Jaynes–Cummings–Hubbard model on the three-dimensional Lieb lattice at filling 2

Each site of the infinite three-dimensional Lieb lattice (A sites at the corners of cubes and B sites on their edges) holds any number of photons a, and one two-level atom with lowering operator σ, so that n = a†a + σ†σ counts excitations. An A site (1/4 of all) has 6 neighbours, and a B site has 2 neighbours.
H = −Σ_⟨ij⟩ K_ij + Σ u_i, with K_ij = a_i†a_j + h.c. and u = −100(a†σ + σ†a).
Bound e, the lowest energy per site at mean density ⟨n⟩ = 2.

Bounds and percentage ranges are rounded outwards (lower ends down, upper ends up), and the tail's coefficients down. Gaps and other percentages come from the printed numbers.

Anderson's bound writes H as a sum of overlapping cluster Hamiltonians h, each at least its lowest level. A chemical potential handles the density: replacing u by v = u + 37.5n shifts e by 75. Each h conserves N = Σ n, so small N can be diagonalized (levels at or near the minimum are rounded down, to certified floors). For the tail of large N, h is bounded by a sum of one-site floors, since ±K_ij ≤ n_i + n_j, and a tangent to the lower polariton, −100√n, gives u ≥ −103 − (2500/103)n.
A bond, from A to B, has h = −K₁₂ + (1/6)v₁ + ½v₂. For N = 0…7 the lowest levels are 0, −31.267, −41.776, −44.646, −45.8291, −45.759, −44.923, −43.539, and none is below −41.738 from there to N = 18. For whole n the floor is 1.2046n − 103/6 ≥ 1.2n − 103/6 on A and 5.614n − 51.5 ≥ 1.2n − 51.5 on B, so h ≥ 1.2N − 206/3, which is at least −45.8667 from N = 19 on. So e ≥ −75 + 3/2 × (−45.8667) ≥ −143.801.

Trial states bound e from above. The best Gutzwiller product of one-site states that was found has probabilities P(0), P(1), … ≈ 0.001, 0.163, 0.535, 0.256, 0.042, 0.003, <0.001, … with |⟨a⟩| = 1.17 and |⟨σ⟩| = 0.40 on A, and <0.001, 0.185, 0.697, 0.113, 0.005, <0.001, … with |⟨a⟩| = 0.92 and |⟨σ⟩| = 0.34 on B. From its unrounded amplitudes, on-site energy −139.5875 and hopping −3.2357 give e ≤ −142.823. Products of clusters of 2 and 1 sites, holding 1/6 of the bonds, give −142.843. Those of 3 and 1 sites, holding 1/3 of the bonds, give −142.864.

In the table, a cluster's bonds first have equal weights within a class, each with its share of its ends. Then each u, n and bond gets its own weight. The chemical potential is optimized for every entry. Sectors up to the listed N are certified one by one, on symmetric states, which hold the lowest level by Perron–Frobenius. An asterisk means that the tail's floor is reached, so a higher N could do better. Gaps from the reweighted bounds to −142.864 are relative to T = 3.24, the size of the hopping energy in the cluster product.
clusters | sites | N ≤ | states in the largest sector | e ≥ (equal) | e ≥ (reweighted) | gap | seconds
bonds | 2 | 18 | 72 | −143.744* | −143.744* | 27% | 0.1
pairs of adjacent bonds | 3, 3 | 36 | 2629 | −143.443 | −143.343 | 15% | 6

Once averaged over the lattice's symmetries, a state has the same ⟨n⟩, ⟨u⟩ and ⟨K⟩ throughout each class, and reweighting exploits that. The optimum of the equally weighted pairs of adjacent bonds has these uncertified averages:
part | averages | its best share of the class's u or K
α: 1 A site of degree 2 | ⟨n⟩ = 2.13, ⟨u⟩ = −144.11 | 0.01
β: 2 B sites of degree 1 | ⟨n⟩ = 1.94, ⟨u⟩ = −137.96 | <0.01
2 bonds α–β | ⟨K⟩ = 2.30 | <0.01
γ: 1 B site of degree 2 | ⟨n⟩ = 1.98, ⟨u⟩ = −139.37 | 1.00
δ: 2 A sites of degree 1 | ⟨n⟩ = 2.12, ⟨u⟩ = −143.82 | 0.99
2 bonds γ–δ | ⟨K⟩ = 2.31 | 1.00
After reweighting, and leaving out any cluster whose bonds get almost no weight, ⟨u⟩ = −142.51 on A sites, ⟨u⟩ = −139.10 on B sites and ⟨K⟩ = 2.26 on bonds. Leaving the weights of n, of u or of the bonds unoptimized gives −143.438, −143.437 or −143.434. With all weights free, also making equivalent sites agree on every P(n) up to n = 5 adds nothing visible. Thus −143.343 ≤ e ≤ −142.864, and the Gutzwiller bound is too high by 1.2% to 17% of T.

With the hopping scaled by s, using reweighted bonds:
s | e ≥ | Gutzwiller e ≤
1/4 | −141.625 | −141.421
1/2 | −142.158 | −141.540
3/4 | −142.892 | −142.079
5/4 | −144.671 | −143.678
3/2 | −145.658 | −144.601
2 | −147.742 | −146.575
As e is concave in s, the true hopping energy at s = 1 is at least (−147.742 + 142.864)/1 = −4.878 and at most (−142.864 + 141.625)/0.75 = −1.652.